21 particles with the Yukawa repulsion exp(−5r)/r in a periodic 3D cell

21 identical classical particles lie in a periodic cell of volume 21, which is a 1 : 1 : 2 box. They and their images interact by v(r) = exp(−5r)/r. Enclose e₀, the least value of the energy per particle e.

Bounds are rounded outwards (lower ones down, upper ones up). Gaps come from the printed bounds.

The edges are 2.19, 2.19, 4.38, and the wave exp(2πik·x) with indices (n₁ n₂ n₃) has k² = q/19.18, where q = 4n₁² + 4n₂² + n₃². Take Ewald's split v = s + w with s = ∫ exp(−τr²) exp(−6.25/τ) dτ/√(πτ) over τ > π, and let a hat denote the Fourier transform. Then e = b + ½ Σ s(r) + ½ Σ m ŵ(k). The first sum is over a particle's partners and images, averaged over particles, and the second over k ≠ 0, with m = |Σ exp(2πik·x)|²/441. The constant is b = [ŵ(0) − w(0)]/2 = 0.012788. Both sums are nonnegative, so e₀ ≥ 0.01278.

A Bravais lattice fits if its reciprocal basis has integer indices with determinant ±21. The best found are:
basis | q | first three r (partners) | ½ Σ s | ½ Σ m ŵ | e, at most
(2 −1 1) (2 1 −2) (1 −1 −4) | 21, 24, 24 | 1.048 (2), 1.084 (2), 1.094 (2) | 0.00548 | 0.00274 | 0.02101
(1 0 4) (1 2 1) (2 −1 −1) | 20, 21, 21 | 0.984 (2), 1.048 (2), 1.094 (2) | 0.00665 | 0.00314 | 0.02258
(1 1 3) (1 1 −4) (1 −2 2) | 17, 24, 24 | 1.032 (2), 1.048 (4), 1.084 (2) | 0.00670 | 0.00332 | 0.02281
(1 1 3) (2 −1 −1) (1 1 −4) | 17, 21, 24 | 0.984 (2), 1.032 (2), 1.094 (2) | 0.007061 | 0.003414 | 0.02327
None of 304 numerical descents beats the first.

Following Delsarte and Yudin, move a function g(x) = Σ g_k cos(2πk·x)/21 from the first sum to the second. Both stay nonnegative if g lies below s summed over images and g_k ≥ −ŵ(k), and the bound rises by [g₀ − g(0)]/2. Linear programs find g, and Taylor bounds on boxes prove the inequality. Gaps are relative to the 0.00822 between b and the upper bound. Unused waves have g_k = 0, so their ½ Σ m ŵ is dropped, which is listed for the best trial on the same scale. The relaxed (dual) optimum can give an unused wave an impossible m ≤ −0.002, and the first with k² < 5.5 is named.
q up to | waves | lower bound | gap | dropped | violated | seconds
5 | 16 | 0.01372 | 89% | 33% | m(1 0 2) = −0.45 | 0.2
13 | 54 | 0.01713 | 47% | 33% | m(1 1 3) = −0.19 | 0.2
21 | 116 | 0.01804 | 36% | 24% | m(1 1 5) = −0.083 | 0.4
45 | 344 | 0.02045 | 6.8% | under 0.1% | m(2 2 4) = −0.10 | 0.7
69 | 624 | 0.02058 | 5.2% | under 0.1% | m(4 0 3) = −0.098 | 2.7
93 | 942 | 0.02059 | 5.1% | under 0.1% | m(2 1 9) = −0.023 | 2.6
So 0.02059 ≤ e₀ ≤ 0.02101.

Some waves of the best certificate, with m averaged over those related by symmetry (uncertified; 0 means zero within the solvers' tolerance):
indices | number | q | k | ŵ | ŵ + g_k | m, relaxed | m, trial
(0 0 1) | 2 | 1 | 0.228 | 0.0539 | 0.0748 | 0 | 0
(0 0 2) | 2 | 4 | 0.457 | 0.0269 | 0.0373 | 0 | 0
(1 0 0) | 4 | 4 | 0.457 | 0.0269 | 0.0373 | 0 | 0
(1 1 2) | 8 | 12 | 0.791 | 0.00484 | 0.00500 | 0 | 0
(1 0 3) | 8 | 13 | 0.823 | 0.00395 | 0.00380 | 0 | 0
(0 0 4) | 2 | 16 | 0.913 | 0.00216 | 0.00100 | 0 | 0
(2 0 0) | 4 | 16 | 0.913 | 0.00216 | 0.00103 | 0 | 0
(1 1 3) | 8 | 17 | 0.941 | 0.00177 | 0.000895 | 0 | 0
(2 0 1) | 8 | 17 | 0.941 | 0.00177 | 0.00082 | 0 | 0
(1 0 4) | 8 | 20 | 1.021 | 0.000981 | 0.00013 | 0 | 0
(2 0 2) | 8 | 20 | 1.021 | 0.000981 | 0 | 0.072 | 0
(2 1 0) | 8 | 20 | 1.021 | 0.000981 | 0 | 0.0047 | 0
(2 1 1) | 16 | 21 | 1.046 | 0.000808 | 0 | 0.069 | 0.13
(1 1 4) | 8 | 24 | 1.119 | 0.000453 | 0 | 0.059 | 0.25
(2 1 2) | 16 | 24 | 1.119 | 0.000453 | 0 | 0.23 | 0.25
(0 0 5) | 2 | 25 | 1.142 | 0.000374 | 0 | 0.52 | 0
(2 0 3) | 8 | 25 | 1.142 | 0.000374 | 0 | 0.32 | 0.25
(1 0 5) | 8 | 29 | 1.230 | 0.000176 | 0 | 0.14 | 0.25
(2 1 3) | 16 | 29 | 1.230 | 0.000176 | 0 | 0.099 | 0
(2 0 4) | 8 | 32 | 1.292 | 0.000100 | 0 | 0.030 | 0
(3 1 3) | 16 | 49 | 1.598 | 4.46×10⁻⁶ | 5.0×10⁻⁵ | 0 | 0.13
Over all waves, and from unrounded values, the trial's ½ Σ (ŵ + g_k) m is 28% of the gap, with 12% from (3 1 3), and its pairs' s − g is the rest.

The infinite fcc crystal has e = 0.02063. That lies within the enclosure, so no frustration is proved.